At which order in the interaction does each density-matrix bound fail? Borylallene (H₂BCHCCH₂), (6e, 7o)

The model geometry is Cs, with these bond lengths in Å: C1–C2 1.29; C2–C3 1.31; B–C3 1.54; C1–H1, C1–H2 1.08; C3–H3 1.08; B–H4 1.17; B–H5 1.17. Angles: C1–C2–C3 180°, C2–C3–B 121°, H3–C3–B 120°, H4–B–C3 120°, H5–B–C3 120°, H1–C1–C2 122°. Dihedrals: H1–C1–C3–B −89°, C2–C3–B–H4 180°, H5–B–C3–C2 0°, H3–C3–B–H4 0°. H is the Coulomb Hamiltonian of 6 electrons in the 7 active orbitals of a ¹A′ CASSCF/cc-pVDZ solution, with 11 inner orbitals (10 a′, 1 a″) kept full. The orbitals listed are the canonical Hartree–Fock orbitals of this H. This finite model is defined by its integrals in double precision, and its lower bounds say nothing about the continuum.

Orbitals (Cs labels; main atomic weights; outer means beyond the valence shells):
1 (a′): σ(B–H5); H5 1s 50%, B 2p 35%
2 (a′): π(C1–C2); C1 2p 54%, C2 2p 44%
3 (a″): π(C2–C3); C3 2p 53%, C2 2p 40%
4 (a″): π*(C2–C3); C2 2p 55%, C3 2p 33%
5 (a′): π*(C1–C2); C2 2p 51%, C1 2p 45%
6 (a″): partly outer
7 (a′): σ*(B–H5); H5 1s 48%, B 2p 26%

The determinant Φ with occupations |2220000⟩ lies at −141.1329 hartree. E is H's lowest singlet eigenvalue, in millihartree (mEh) from there, and −E will be called the correlation energy. Now let F be Φ's Fock operator and H(λ) = F + λ(H − F), with integrals again in double precision. E(λ) is its lowest singlet eigenvalue minus ⟨Φ|H(λ)|Φ⟩. How do the lower bounds on E(λ)/λ² depend on λ?

Energy bounds are rounded outwards (lower ones down, upper ones up). The gaps and percentages that follow come from the printed numbers, and are rounded up where marked ≤.

⟨H⟩ is linear in the one- and two-electron density matrices (the moments), so its minimum under conditions that every state obeys is a lower bound, here certified in interval arithmetic. The minimizing moments are called the optimum. With annihilators a, occupations n = a†a and their total N, ⟨B†B⟩ ≥ 0 for any linear combination B of monomials aa (D), a†a† (Q) or a†a (G). For aaa (T1) or a†aa (T2), the three-electron terms cancel in ⟨B†B + BB†⟩ ≥ 0. The moments are spin-invariant, and obey the sum rules ⟨X(N − 6)⟩ = ⟨XS_z⟩ = 0 for X = 1 or a†a.

The orbital energies are −548, −405, −403, 213, 265, 699, 757 mEh. As λ → 0, E/λ² tends to the MP2 energy. In it, moving electrons i,j → a,b gives −c(x² + y² − xy)/Δ, with the repulsion integrals x = (i,a|j,b) and y = (i,b|j,a), the rise Δ in orbital energies, and c = 1, 2 or 4 orderings of the indices. The largest terms are:
2,2 → 5,5: (2,5|2,5) = 136, so −136²/1340 = −13.8
3,3 → 4,4: (3,4|3,4) = 122, so −122²/1232 = −12.1
1,1 → 7,7: (1,7|1,7) = 147, so −147²/2610 = −8.3
1,1 → 6,6: (1,6|1,6) = 105, so −105²/2494 = −4.4
2,3 → 4,5: (2,4|3,5) = 7 and (2,5|3,4) = 23, so −4×(7² + 23² − 7×23)/1286 = −1.3
From unrounded integrals, all terms add up to −41.58 (uncertified).

Bounds on E/λ², from above by the numerically exact full-CI state Ψ, with each gap as a share of that correlation energy. Pauli caps each spin orbital at one electron, and – was not solved.
λ | weight of Φ | upper | D+Pauli | DQ | DG | DQG | DQG+T1 | DQG+T1+T2
1/32 | 0.99997 | −42.1157 | −27229 (64553%) | −107.5 (155%) | −43.391 (3.0%) | −43.046 (2.2%) | −42.2895 (0.41%) | –
1/16 | 0.99989 | −42.6665 | −13824 (32300%) | −107.6 (152%) | −43.964 (3.0%) | −43.614 (2.2%) | −42.8387 (0.40%) | –
1/8 | 0.9995 | −43.8128 | −7125 (16162%) | −108.0 (147%) | −45.159 (3.1%) | −44.797 (2.2%) | −43.9832 (0.39%) | −43.8129 (≤ 0.00023%)
1/4 | 0.9979 | −46.3019 | −3779 (8062%) | −109.2 (136%) | −47.761 (3.2%) | −47.375 (2.3%) | −46.4751 (0.37%) | −46.3023 (0.00086%)
1/2 | 0.9892 | −52.2417 | −2112 (3943%) | −112.6 (116%) | −54.001 (3.4%) | −53.552 (2.5%) | −52.451 (0.40%) | −52.2443 (0.0050%)
1 | 0.921 | −70.2005 | −1274 (1715%) | −188.9 (169%) | −72.97 (3.9%) | −72.33 (3.0%) | −70.658 (0.65%) | −70.2297 (0.042%)
2 | 0.150 | −163.0610 | −944 (479%) | −779 (378%) | −167.34 (2.6%) | −167.11 (2.5%) | −163.712 (0.40%) | −163.1299 (0.042%)
−1/2 | 0.9954 | −34.5467 | −2218 (6320%) | −124.1 (259%) | −35.694 (3.3%) | −35.454 (2.6%) | −34.801 (0.74%) | −34.5474 (0.0020%)
−1 | 0.987 | −29.5610 | −1327 (4389%) | −167.7 (467%) | −30.986 (4.8%) | −30.671 (3.8%) | −30.031 (1.6%) | −29.5642 (0.011%)
seconds at λ = 1 | – | – | 0.1 | 0.2 | 0.3 | 0.3 | 0.7 | 3.3

If a gap in E goes as λᵖ, then doubling λ multiplies the gap in E/λ² by 2ᵖ⁻².
conditions | λ | p
D+Pauli | 1/32 to 1/16 | 2 + log₂(13781.3335/27186.8843) = 1.0
DQ | 1/32 to 1/16 | 2 + log₂(64.9335/65.3843) = 2.0
DG | 1/32 to 1/16 | 2 + log₂(1.2975/1.2753) = 2.0
DQG | 1/32 to 1/16 | 2 + log₂(0.9475/0.9303) = 2.0
DQG+T1 | 1/32 to 1/16 | 2 + log₂(0.1722/0.1738) = 2.0
DQG+T1+T2 | 1/2 to 1 | 2 + log₂(0.0292/0.0026) = 5.5
To judge by these couplings: D+Pauli fails already at first order; DQ, DG, DQG and DQG+T1 get the second-order (MP2) term wrong; DQG+T1+T2 has an error that falls much faster than λ².

An eigenvalue is the least value of a condition's mean square over B with coefficients of norm 1. These are uncertified, like the moments below (– if above −10⁻⁵).
λ | 1/8 | 1/4 | 1/2 | 1 | 2 | −1/2 | −1
G at the DQ optimum | −0.0029 | −0.012 | −0.052 | −1.1 | −2.0 | −0.082 | −0.45
T1 at the DQG optimum | −0.00003 | −0.00013 | −0.00071 | −0.0060 | −0.13 | −0.00066 | −0.0027
T2 at the DQG optimum | −0.00005 | −0.00023 | −0.0013 | −0.0097 | −0.19 | −0.0014 | −0.0053

At λ = 1/4, the DQ optimum violates G, for example on orbital 1 [σ(B–H5)]. For B = a†₁↑a₁↓, B†B = (1−n₁↑)n₁↓ = n₁↓ − n₁↑n₁↓ has the rounded mean 0.0000 in Ψ, but −0.0013 in that optimum.

At λ = 1/4, the DQG optimum violates T1, for example on orbitals 2 [π(C1–C2)], 3 [π(C2–C3)], 4 [π*(C2–C3)] and 5 [π*(C1–C2)]. Take B₁ = a₅↓a₅↑a₃↑ and B₂ = a₅↓a₄↑a₂↑ (braces are anticommutators).
rounded mean of | Ψ | DQG
{B₁†, B₁} = n₃↑n₅↑n₅↓ + (1−n₃↑)(1−n₅↑)(1−n₅↓) = 1 − n₃↑ − n₅↑ − n₅↓ + n₃↑n₅↑ + n₃↑n₅↓ + n₅↑n₅↓ | 0.00164 | 0.00153
{B₂†, B₂} = n₂↑n₄↑n₅↓ + (1−n₂↑)(1−n₄↑)(1−n₅↓) | 0.00005 | 0.00002
{B₁†, B₂} = [n₅↓ + (1−n₅↓)]a†₃↑a†₅↑a₄↑a₂↑ = a†₃↑a†₅↑a₄↑a₂↑ | −0.00027 | −0.00035
In the last column the cross term's size exceeds the Cauchy–Schwarz limit √(0.00153×0.00002) = 0.00017. For B = B₁ + 3B₂, ⟨B†B + BB†⟩ = 0.00153 + 9×0.00002 − 6×0.00035 = −0.00039, against 0.00047 in Ψ.

At λ = 1/4, the DQG optimum violates T2, for example on orbitals 2 [π(C1–C2)], 3 [π(C2–C3)] and 4 [π*(C2–C3)]. Take B₁ = a†₃↓a₄↑a₂↑ and B₂ = a†₂↓a₄↑a₃↑.
rounded mean of | Ψ | DQG
{B₁†, B₁} = n₂↑(1−n₃↓)n₄↑ + (1−n₂↑)n₃↓(1−n₄↑) = n₃↓ − n₂↑n₃↓ + n₂↑n₄↑ − n₃↓n₄↑ | 0.00162 | 0.00146
{B₂†, B₂} = (1−n₂↓)n₃↑n₄↑ + n₂↓(1−n₃↑)(1−n₄↑) | 0.00002 | −0.00001
{B₁†, B₂} = −[n₄↑ + (1−n₄↑)]a†₂↑a†₂↓a₃↓a₃↑ = −a†₂↑a†₂↓a₃↓a₃↑ | −0.00009 | −0.00025
The last column's −0.00001 for B₂ is already impossible, and the cross term makes it worse. For B = B₁ + 4B₂, ⟨B†B + BB†⟩ = 0.00146 − 16×0.00001 − 8×0.00025 = −0.00070, against 0.00122 in Ψ.

At λ = 2, the DQ optimum violates G, for example on orbitals 5 [π*(C1–C2)] and 6 [partly outer]. For B = a†₅↑a₆↓, B†B = (1−n₅↑)n₆↓ = n₆↓ − n₅↑n₆↓ has the mean 0.023 in Ψ, but −0.429 in that optimum.

At λ = −1, the DG optimum violates Q, for example on orbitals 2 [π(C1–C2)], 3 [π(C2–C3)], 4 [π*(C2–C3)] and 5 [π*(C1–C2)]. Take B₁ = a†₅↑a†₅↓, B₂ = a†₄↑a†₄↓, B₃ = a†₂↑a†₂↓ and B₄ = a†₃↑a†₃↓.
rounded mean of | Ψ | DG
B₁†B₁ = (1−n₅↑)(1−n₅↓) = 1 − n₅↑ − n₅↓ + n₅↑n₅↓ | 0.9945 | 0.9942
B₂†B₂ = (1−n₄↑)(1−n₄↓) = 1 − n₄↑ − n₄↓ + n₄↑n₄↓ | 0.9943 | 0.9941
B₃†B₃ = (1−n₂↑)(1−n₂↓) = 1 − n₂↑ − n₂↓ + n₂↑n₂↓ | 0.0048 | 0.0057
B₄†B₄ = (1−n₃↑)(1−n₃↓) = 1 − n₃↑ − n₃↓ + n₃↑n₃↓ | 0.0047 | 0.0050
B₁†B₂ = a₅↓a₅↑a†₄↑a†₄↓ = a†₄↑a†₄↓a₅↓a₅↑ | 0.0007 | 0.0022
B₁†B₃ = a₅↓a₅↑a†₂↑a†₂↓ = a†₂↑a†₂↓a₅↓a₅↑ | 0.0685 | 0.0694
B₁†B₄ = a₅↓a₅↑a†₃↑a†₃↓ = a†₃↑a†₃↓a₅↓a₅↑ | 0.0047 | 0.0151
B₂†B₃ = a₄↓a₄↑a†₂↑a†₂↓ = a†₂↑a†₂↓a₄↓a₄↑ | 0.0055 | 0.0157
B₂†B₄ = a₄↓a₄↑a†₃↑a†₃↓ = a†₃↑a†₃↓a₄↓a₄↑ | 0.0674 | 0.0687
B₃†B₄ = a₂↓a₂↑a†₃↑a†₃↓ = a†₃↑a†₃↓a₂↓a₂↑ | 0.0007 | −0.0015
For B = B₁ + B₂ − 8B₃ − 9B₄, the last column gives ⟨B†B⟩ = 0.9942 + 0.9941 + 64×0.0057 + 81×0.0050 + 2×0.0022 − 16×0.0694 − 18×0.0151 − 16×0.0157 − 18×0.0687 − 144×0.0015 = −0.3235, against 0.2971 in Ψ.

The DQ gap is 43 times the DG gap with repulsion (λ = 1), and 97 times it with attraction (λ = −1).